Branching on symmetry in a 2-RDM bound: 9 electrons in 7 orbitals of the methylperoxyl radical with its C–O2 bond stretched to 2.75 Å

The methylperoxyl radical (CH₃O₂, SMILES CO[O], with its heavy atoms numbered from the left), with its C–O2 bond stretched from 1.41 to 2.75 Å. Its heavy atoms lie in the xy plane. Bond lengths in Å: O2–O3 1.30. We keep 9 electrons in 7 localized ROHF/cc-pVDZ orbitals of the doublet, and freeze the other 16. Filled in the mean field: 1 = σ(O2–O3), 2 = πz(O2–O3), 3 = p(O3), 4 = σ(C–O2). Half filled: 5 = πz*(O2–O3). Empty: 6 = σ*(C–O2), 7 = σ*(O2–O3).

H = Σ h_pq E_pq + ½ Σ (pq|rs)(E_pq E_rs − δ_qr E_ps), where E_pq = a_p†a_q + b_p†b_q, and a and b annihilate up and down electrons. Our bounds are for this finite model, defined by these rounded integrals, with h_pq = h_qp, (pq|rs) = (qp|rs) = (rs|pq) and all others zero. Repulsion integrals under 12 were replaced by their mean field. All energies are in millihartree.
h11 = −5779, h22 = −4674, h33 = −4442, h44 = −3902, h55 = −4514, h66 = −2676, h77 = −4649, h13 = 18, h14 = −154, h16 = −101, h17 = −27, h25 = 39, h34 = −418, h36 = −450, h46 = 1074, h47 = −40, h67 = 22
(11|11) = 853, (11|22) = 614, (11|33) = 595, (11|44) = 486, (11|55) = 612, (11|66) = 320, (11|77) = 766, (22|22) = 666, (22|33) = 411, (22|44) = 522, (22|55) = 491, (22|66) = 331, (22|77) = 605, (33|33) = 731, (33|44) = 312, (33|55) = 642, (33|66) = 265, (33|77) = 580, (44|44) = 547, (44|55) = 353, (44|66) = 400, (44|77) = 486, (55|55) = 703, (55|66) = 266, (55|77) = 609, (66|66) = 471, (66|77) = 322, (77|77) = 750
(12|12) = 47, (13|13) = 39, (14|14) = 26, (15|15) = 26, (17|17) = 222, (24|24) = 24, (25|25) = 129, (27|27) = 30, (34|34) = 12, (35|35) = 32, (36|36) = 50, (37|37) = 29, (46|46) = 158, (47|47) = 22, (57|57) = 33, (67|67) = 12
(11|14) = 25, (11|16) = 22, (11|34) = 59, (11|36) = 75, (11|46) = −166, (11|47) = 14, (22|14) = 16, (22|16) = 16, (22|17) = 110, (22|25) = 106, (22|34) = 45, (22|36) = 29, (22|46) = −186, (33|16) = 15, (33|17) = −161, (33|25) = −128, (33|34) = 34, (33|36) = 131, (33|46) = −66, (44|14) = 18, (44|17) = 125, (44|25) = 103, (44|34) = 26, (44|36) = −17, (44|46) = −137, (44|47) = 12, (55|14) = 13, (55|16) = 17, (55|17) = −119, (55|25) = −110, (55|34) = 36, (55|36) = 108, (55|46) = −101, (66|17) = 48, (66|25) = 42, (66|34) = −15, (66|36) = −50, (66|46) = 38, (77|14) = 20, (77|16) = 21, (77|34) = 50, (77|36) = 76, (77|46) = −170
(12|27) = 20, (12|57) = 30, (13|14) = 16, (13|37) = −29, (13|67) = −13, (14|47) = 21, (14|67) = −15, (15|27) = 18, (15|57) = −21, (16|46) = −12, (17|25) = 133, (17|36) = −55, (17|46) = −67, (23|35) = −14, (24|26) = −14, (25|36) = −44, (25|46) = −53, (34|36) = 13, (34|46) = −37, (36|46) = −32, (47|67) = −13

We want a narrow window on the energy E of the lowest doublet. Does symmetry help more than further positivity conditions? The variational 2-RDM (two-electron reduced density matrix) lower bound, or bootstrap, is a semidefinite program. Its unknowns are the one- and two-body moments (expectation values), and it minimizes ⟨H⟩ under conditions that the true state meets. The moments that it finds, the minimizer, need not be those of any state. They can be taken real, and averaged over spin rotations and the changes of orbitals' signs that leave H unchanged. For an open shell, averaging over rotations makes the program smaller but the bound weaker. We start with the sum rules ⟨N⟩ = 9, ⟨E_pq N⟩ = 9⟨E_pq⟩ and ⟨S²⟩ = ¾, and with ⟨O†O⟩ ≥ 0 for every O that removes two electrons (the P condition), adds two (Q) or moves one (G). Our plan from the start is to branch on a symmetry. In the first step we compare that with some cheap conditions, and then we set a target for the gap. At each later step we try further conditions, going on to larger ones, up to a limit, if none gains much. We shortlist them by their results, and from that list keep the cheapest that meets the target, or else the cheapest that gains at least three quarters as much as the best.

For orbital 1, say, α1 = a1†a1, β1 = b1†b1, α1′ = 1 − α1, n1 = E11, m1 = 2 − n1, q1 = n1 − 1, S1 is its spin, and z1, s1 and d1 project on zero, single and double occupation. A configuration lists the number of electrons in each orbital. The upper bound comes from a trial state, here the lowest doublet eigenvector, at −23997.065. Its main configurations, with their weights rounded down, are 2222100 62.6%, 2220120 7.8%, 2212110 6.3%, 2211120 6.2%, 2112210 5.0%, 2221110 2.7%. Numbers are computed in floating point unless they are called proved. Proved bounds are rounded outwards. Unproved energies and gains can be off by 1 in their last digit, as we round them so that they add up. Working uses the printed numbers, an expectation value given without working uses the unrounded moments, and a 0 may be a small number rounded.

Step 1. P, Q and G give −24014.560, which leaves a gap of 17.495. We show a few of the moments, rounded, in units of 10⁻⁴. We mostly pick ones that differ a lot from the trial state's, or that a test below depends on.
moment | meaning | trial state | minimizer
d7 | σ*(O2–O3) doubly occupied | 92 | 236
q5 | excess electrons in πz*(O2–O3) | 1055 | 1674
s5 | πz*(O2–O3) singly occupied | 8943 | 8231
S1·S7 | spin correlation of σ(O2–O3) and σ*(O2–O3) | −131 | −94
S4·S5 | spin correlation of σ(C–O2) and πz*(O2–O3) | 11 | 382
E52 | an electron from πz(O2–O3) to πz*(O2–O3) | −2103 | −2050
E63 | an electron from p(O3) to σ*(C–O2) | −2242 | −2312
Against the trial state, the minimizer changes the terms of H that move no electrons by +23.20. Among the others, it saves most on moving an electron from p(O3) to σ*(C–O2) (−11.25), then an electron from πz(O2–O3) to πz*(O2–O3) (−6.87), then an electron from p(O3) to σ(C–O2) (−6.74).

To find the numbered tests, we scan thousands of simple inequalities at the minimizer, and pick a few that it breaks, favouring short ones with a large estimated gain. For contrast, we sometimes add one that it meets.

(1) X = α1′ + β7 − α7 takes integer values, so X(X − 1) ≥ 0.
⟨½X(X − 1)⟩ = ⟨α7 − α1′α7 + α1′β7 − α7β7⟩ = 280 − 219 + 156 − 236 = −19, which is impossible. The trial state gives 14.8. Mixing in 19/33.8 ≈ 56% of the trial state would repair it, so alone it can close at most that much of the gap.

Erdahl's T1 condition is ⟨O†O + OO†⟩ ≥ 0 for any sum O of products of three annihilators. The three-body terms cancel. T2 is like T1, but for products of a creator followed by two annihilators. T2′ extends T2 by letting each of its two squares add its own single annihilators, on any of the same orbitals, to O. Braces limit O to some orbitals. Three sets in braces give the orbitals for each of O's three factors. We can ask that a few orbitals have a positive reduced density matrix, with only the electron numbers and spins that the other orbitals can complete. Its higher moments are new unknowns, shared with any other condition on those orbitals.
A condition's cost is its number of Lagrange multipliers: one for an equation or inequality, and r(r + 1)/2 for each spin block with r rows, which makes 3724 for P, Q and G. Its least eigenvalue is that of its matrix at the current minimizer, in the moments' units, with a row for each distinct product of operators. Its gain is the rise in the bound when we add it and solve again. A density matrix has a row for each allowed state. Higher moments are chosen to make the least eigenvalue as large as possible, even where kept conditions share them.
To search for good orbitals for a type of condition, we estimate the gains of many choices, solve with up to three of the most promising, and list the best. Other candidates may just take the orbitals of a numbered test. In all we solve with 14 conditions, and list 6.
condition | cost | least eigenvalue | gain
(1) alone | 1 | – | 0.233
density matrix of {1,7} | 15 | −4.5 | 0.235
density matrix of {1,5,7} | 104 | −6.4 | 1.291
T2′ on {3,4,6,7}†{7}{1,3,4,7} | 819 | −84 | 1.512
T2 on {2,3,4,5,6,7}†{7}{1,5,6} | 837 | −72 | 1.737
T1 on {1,3,4,6,7} | 875 | −140 | 2.671

Now consider symmetry. Every term of H changes the number of electrons in {2,5} by an even amount, so an eigenstate can be taken to have a definite parity there, which is that of the number of singly occupied orbitals.
{2,5} is odd in the trial state, which requires −1 + s2 + s5 = 0. The minimizer has ⟨−1 + s2 + s5⟩ = −10000 + 967 + 8231 = −802, which shows that it mixes in the other parity.

We can add the density matrix of such a set with both parities, or branch: solve once with only its even states and once with only its odd ones, and take the lower of the two bounds.
orbitals | both parities | even | odd | gain
{2,5} | −24014.560 | −23983.554 | −24012.147 | 2.413
As planned, we branch on {2,5}, which gains less than the best of the conditions above, even though we put a low cap on their cost. Adding all of T1 instead would gain 5.400 at a cost of 6958. The even branch is already above the trial state, so only the odd one needs more work, and its gap is 15.082. We set a target of 2. From now on, a density matrix keeps only the states that can occur in that branch.

Step 2. The unit is now 10⁻³.
moment | meaning | trial state | minimizer
d7 | σ*(O2–O3) doubly occupied | 9 | 22
S2·S3 | spin correlation of πz(O2–O3) and p(O3) | 4 | −12
S2·S6 | spin correlation of πz(O2–O3) and σ*(C–O2) | −4 | −26
E71 | an electron from σ(O2–O3) to σ*(O2–O3) | 29 | 23
E72E21 | electrons from πz(O2–O3) to σ*(O2–O3) and from σ(O2–O3) to πz(O2–O3) | 5 | −23

The negative eigenvalues of the whole T1 matrix, over spin orbitals, add up to −219 in those units, with most weight on products of the orbitals 456 (12%), 127 (12%), 356 (10%) and 137 (8%). Those of T2 add up to −1718, led by 7†17 (3%), 3†26 (2%), 4†26 (2%) and 4†45 (2%).

(2) This tests the amplitude for moving an electron from σ(O2–O3) to σ*(O2–O3) with the T2 operators u = b7†a1a7 and v = b2†a2a7, writing (u,v) for ⟨u†v + vu†⟩.
(u,u) = ⟨α1α7β7′ + α1′α7′β7⟩ = ⟨α7 − α1′α7 + α1′β7 − α7β7⟩ = 27 − 22 + 15 − 22 = −2, which is already impossible
(v,v) = ⟨α2β2′α7 + α2′β2α7′⟩ = ⟨α2′ − α2′β2′ − α2′α7 + β2′α7⟩ = 61 − 3 − 9 + 13 = 62
(u,v) = ⟨−a2†b7†b2a1⟩ = 12
For O = 7u − v, (O,O) = 49(−2) + 62 − 14(12) = −204, which is impossible. The trial state gives 88. So alone it can close at most 204/292 ≈ 70% of the gap.

(3) W = 2 S1·S7 + S5·S7 vanishes unless σ*(O2–O3) has an unpaired electron. If only orbital 1 has one too, W ≥ −3/2, and if only 5 has, W ≥ −¾. If both have, W is ¾ in the quartet and −¾ ± ½√3 in the doublets. So, rounding down, W ≥ −(13/8) s7.
⟨(13/8) s7 + 2 S1·S7 + S5·S7⟩ = (13/8)(11) + 2(−11) + (−7) ≈ −11.1, which is impossible. The trial state gives 6.1.

Doublet or quartet limits O to that spin.
We solve with 16 conditions, and list 10.
condition | cost | least eigenvalue | gain
(2) alone | 1 | – | 0.532
density matrix of {1,5,7} | 99 | −0.52 | 1.186
(3) for every choice of orbitals | 210 | – | 0.402
(2) for every choice of orbitals | 210 | – | 0.532
T1 on {1,3,4,6} | 220 | −5.5 | 1.011
T2′ on {2,5,7}†{7}{1,5} | 231 | −7.3 | 1.186
quartet T2 on {2,5,7}†{1,7}{4,5,6,7} | 231 | −6.4 | 1.253
quartet T1 | 630 | −4.6 | 1.021
T2 on {2,5,7}†{1,7}{5,6,7} | 681 | −8.5 | 1.620
T1 on {1,3,4,6,7} | 875 | −7.9 | 2.646
We keep T1 on {1,3,4,6,7}, and the gap falls to 12.436.

Step 3.
moment | meaning | trial state | minimizer
m1n7 | holes in σ(O2–O3) times electrons in σ*(O2–O3) | 51 | 67
m2n7 | holes in πz(O2–O3) times electrons in σ*(O2–O3) | 16 | 53
S4·S5 | spin correlation of σ(C–O2) and πz*(O2–O3) | 1 | 30
S5·S6 | spin correlation of πz*(O2–O3) and σ*(C–O2) | −18 | −45
E71 | an electron from σ(O2–O3) to σ*(O2–O3) | 29 | 24

The negative eigenvalues of T1 add up to −184, led by 456 (26%), 356 (20%), 127 (16%) and 266 (5%). Those of T2 add up to −1410, led by 5†46 (4%), 4†45 (4%), 6†56 (3%) and 3†26 (3%).

(4) X = m1 + m2 − n7, or 4 less the electrons in σ(O2–O3), πz(O2–O3) and σ*(O2–O3), takes integer values, so X² ≥ X.
⟨X⟩ = ⟨m1 + m2 − n7⟩ = 45 + 120 − 55 = 110
⟨X²⟩ = ⟨m1 + m2 + n7 + 2 z1 + 2 z2 + 2 d7 + 2 m1m2 − 2 m1n7 − 2 m2n7⟩ = 45 + 120 + 55 + 2(9) + 2(5) + 2(20) + 2(21) − 2(67) − 2(53) = 90
⟨½X(X − 1)⟩ = ½(90) − ½(110) = −10, which is impossible. The trial state gives 2.9. So alone it can close at most 10/12.9 ≈ 78% of the gap.

A triangle inequality says that the probabilities of an occupation pattern on three spin orbitals and of its opposite have a nonnegative sum.
We solve with 33 conditions, and list 12. From a long list like this one we also drop some at random, but never the best of all.
condition | cost | least eigenvalue | gain
(4) alone | 1 | – | 0.256
density matrix of {1,2,7} | 99 | −0.46 | 0.649
density matrix of {1,2,5,7} | 208 | −0.76 | 2.816
T2 on {2,5,7}†{1,7}{2,5,7} | 681 | −7.6 | 1.206
T2 on {2,5,7}†{1,7}{5,6,7} | 681 | −6.5 | 1.052
all triangle inequalities | 728 | −3.0 | 0.213
T2′ on {1,2,5,7}†{7}{1,2,5,7} | 744 | −7.8 | 1.205
T1 on {1,2,3,5,7} | 875 | −5.8 | 0.643
T2′ on {1,2,5,7}†{1,7}{1,2,5,7} | 1806 | −8.5 | 1.588
T1 on {1,2,3,4,5,7} | 2695 | −5.9 | 0.856
quartet T2 on {1,2,3,5,7}†{1,3,4,6,7}{2,3,4,6,7} | 2850 | −6.6 | 1.283
T2 on {1,2,3,5,6,7}†{1,7}{1,2,3,5,7} | 5559 | −10 | 2.121
We keep the density matrix of {1,2,5,7}, and the gap falls to 9.620.

Step 4. The unit is now 10⁻⁴.
moment | meaning | trial state | minimizer
S2·S3 | spin correlation of πz(O2–O3) and p(O3) | 41 | −113
S2·S6 | spin correlation of πz(O2–O3) and σ*(C–O2) | −38 | −163
S3·S5 | spin correlation of p(O3) and πz*(O2–O3) | 125 | 278
S4·S5 | spin correlation of σ(C–O2) and πz*(O2–O3) | 11 | 50
E52 | an electron from πz(O2–O3) to πz*(O2–O3) | −2103 | −2101
Against the trial state, the minimizer changes the terms of H that move no electrons by +12.44. Among the others, it saves most on moving an electron from πz(O2–O3) to πz*(O2–O3) (−5.11), then an electron from p(O3) to σ(C–O2) (−3.79), then two electrons from σ(O2–O3) and σ(C–O2) to σ*(C–O2) and σ*(O2–O3) (−3.32).

The negative eigenvalues of T1 add up to −575, led by 356 (26%), 456 (26%), 266 (14%) and 177 (9%). Those of T2 add up to −8295, led by 3†26 (4%), 5†46 (4%), 4†45 (3%) and 5†36 (3%).

(5) An orbital that is empty or doubly occupied acts as a spin ½ (Anderson's pseudospin), which adding a pair flips. W = ¼[(n4 − 1)(n5 − 1) − (E45² + E54²)] is a product of the pseudospins of σ(C–O2) and πz*(O2–O3). It is ¼ or −¾ if neither is singly occupied, and otherwise 0. So W ≤ ¼(1 − s5).
⟨¼(1 − s5) − W⟩ = ⟨¼ − ¼ q5 − ¼ s5 + ¼ m4q5 + ½ E54²⟩ = 2500 − ¼(1099) − ¼(8889) + ¼(218) + ½(−68) = 23.5, so it holds. The trial state gives 46.

(6) While πz*(O2–O3) holds one electron, the other orbitals have spin 0 or 1, to make ½ in all. Then S5·S = ½(S² + S5² − (S − S5)²) is ¾ or −¼. So S5·S ≤ ¾ s5.
⟨S5·S⟩ = ⟨¾ s5 + S1·S5 + S2·S5 + S3·S5 + S4·S5 + S5·S6 + S5·S7⟩ = ¾(8889) + 11 + 0 + 278 + 50 + (−170) + (−24) ≈ 6812
⟨¾ s5 − S5·S⟩ = ¾(8889) − 6812 ≈ −145, which is impossible. The trial state gives 44. So alone it can close at most 145/189 ≈ 77% of the gap.

We solve with 15 conditions, and list 12.
condition | cost | least eigenvalue | gain
(6) alone | 1 | – | 0.079
(6) for every choice of orbitals | 7 | – | 0.079
density matrix of {4,5} | 15 | −1.1 | 0.001
quartet T1 | 630 | 1.9 | 0.000
density matrices of {1,3,4,6} and {3,4,6,7} | 1274 | −1.5 | 1.247
T2′ on {2,3,4,5,6}†{2,3,5,6}{2,3,5,6} | 4560 | −77 | 0.613
T2 on {1,2,3,5,6,7}†{1,7}{1,2,3,5,7} | 5559 | −15 | 0.181
all of T1 | 6958 | −173 | 1.069
quartet T2 on {1,2,3,4,5,7}†{1,3,4,5,6,7}{2,3,4,5,6,7} | 8001 | −101 | 1.263
T2′ on {1,2,3,4,5,6}†{2,3,4,5}{2,3,4,5,6} | 14076 | −379 | 1.378
T2′ on {1,2,3,4,5,6}†{2,3,4,5,6}{1,2,3,4,5,6} | 28848 | −394 | 1.889
all of T2′ | 74781 | −408 | 7.966
The last addition has cut the gain of T2 on {1,2,3,5,6,7}†{1,7}{1,2,3,5,7} from 2.121 to 0.181. We keep all of T2′, and the gap falls to 1.654.

That meets the target. Without branching, the same additions and the density matrix of {2,5} with both parities would leave 1.774. For comparison, the odd branch would leave 10.585 with all of T1 at a cost of 6958, or 1.791 with all of T2′ at a cost of 74781.

For the member of the multiplet with Sz = S, which S₊ annihilates, instead of the average over rotations, P, Q and G alone would cost 10675 and leave an energy gap of 11.440.

For the conditions that we kept, the Lagrange multipliers write H as a constant plus terms with nonnegative expectation values (a sum-of-squares certificate, too long to print). Rounding them and the trial state, checking in exact arithmetic and rounding the result outwards proves that the even branch is at least −23983.554, and that −23998.720 ≤ E ≤ −23997.065.
Evaluating the certificate in the trial state shows where the remaining gap is, rounded so as to add up: 0.235 in Q, 0.328 in G, 0.051 in T1 on {1,3,4,6,7}, 0.054 in the density matrix of {1,2,5,7} and 0.986 in all of T2′. The other conditions have under 0.001 each.